Certified bond orders and spin correlations of the tropyl radical in the Hubbard model

The molecule is C₇H₇, with the SMILES [CH]1C=CC=CC=C1. Its seven carbons, numbered in that order, have one π orbital each, and the seven bonds are 1–2–…–7 and 1–7. The Hamiltonian is H = −t Σ hᵢⱼ + U Σ nᵢ↑nᵢ↓, where hᵢⱼ = Σσ (c†ᵢσ cⱼσ + h.c.) hops along a bond. Here t = 1 and U = 2, so energies are in units of t.

Consider the lowest state of this finite lattice model with seven π electrons and total spin S = Sᶻ = 1/2, or the equal mixture if there are several. We bound its expectation values of four local operators X, such as h₁₂, n₁↑n₁↓ and S₁·S₂. A bond's order is ⟨hᵢⱼ⟩/2.

Bounds are rounded outwards (lower ones down, upper ones up). Ratios and percentages come from the printed numbers.

The Hückel levels are −2, −1.247 (twice), 0.445 (twice) and 1.802 (twice), so seven free electrons leave an open shell, with one in the two orbitals at 0.445. A Lanczos vector of spin 1/2 over 1225 determinants shows that the lowest doublet has ⟨H⟩ ≤ −5.6398, against −5.1884 for the best determinant found, a correlation energy of 0.4514. So that doublet's ⟨X⟩ lies between the least and greatest values over all moments that obey its ceiling on ⟨H⟩, make ⟨A†B⟩ a positive semidefinite matrix, and have ⟨A†Z⟩ = 0 for Z = Σnᵢ − 7 and the total Sᶻ − 1/2 and S⁺. They are also invariant under the 14 permutations of the atoms that preserve H. A and B run over 1, cᵢσ, nᵢ, nᵢ↑nᵢ↓, cᵢ↑cᵢ↓ and the spins Sᵢ and the families below, together with adjoints, spin-rotated images and i ↔ j.

level | added | moments | ⟨H⟩ ≥ | room under the ceiling | room/correlation energy | seconds for all X
1 | nᵢ↓cᵢ↑ on the 7 atoms | 45 | −6.1047 | 0.4649 | 103% | 0.4
2 | Sᶻᵢcⱼ↑ + S⁻ᵢcⱼ↓ on the 7 bonds; Sᶻᵢcₖ↑ + S⁻ᵢcₖ↓ on the 7 pairs i, k two bonds apart | 147 | −5.8112 | 0.1714 | 38% | 1.4
3 | c†c and cc on all 21 pairs (the D, Q and G conditions); nᵢcⱼ↑ on the 7 bonds; c†ⱼ↓cᵢ↑cᵢ↓ on the 7 bonds; the spin-½ parts of c†cc, one factor per atom, on the 7 connected triples | 697 | −5.6863 | 0.0465 | 10% | 25
4 | stationarity conditions, ⟨[H, A†B]⟩ = 0, true of any eigenstate, for A and B of the form cᵢ↑ or nᵢ↓cᵢ↑ | 697 | −5.6855 | 0.0457 | 10% | 25

Each end of each interval on ⟨X⟩ has its own verified certificate.

X | level 1 | level 2 | level 3 | level 4 | symmetry-averaged trial state
h₁₂ | [0.96, 1.22] | [1.031, 1.201] | [1.080, 1.176] | [1.110, 1.159] | 1.141
n₁↑n₁↓ | [0.079, 0.204] | [0.112, 0.198] | [0.1374, 0.1852] | [0.1523, 0.1767] | 0.1677
S₁·S₂ | [−0.50, 0.36] | [−0.317, −0.144] | [−0.259, −0.192] | [−0.244, −0.197] | −0.215
S₁·S₃ | [−0.50, 0.36] | [−0.047, 0.104] | [0.006, 0.070] | [0.007, 0.065] | 0.035

Level 3 proves that the spins on atoms 1 and 3 are ferromagnetically correlated. Stationarity narrows the intervals by 9% for S₁·S₃ up to 49% for h₁₂.

A worse trial state raises the ceiling. At level 3 the interval for h₁₂ then grows like this:

ceiling raised by | room | interval | width/√room
0 | 0.0465 | [1.080, 1.176] | 0.45
0.05 | 0.0965 | [1.053, 1.191] | 0.44
0.1 | 0.1465 | [1.030, 1.199] | 0.44
0.7 | 0.7465 | [0.851, 1.221] | 0.43

From the first row to the third, the width goes as the room to the power 0.49, near the ½ expected if the least energy at fixed ⟨X⟩ is quadratic in ⟨X⟩.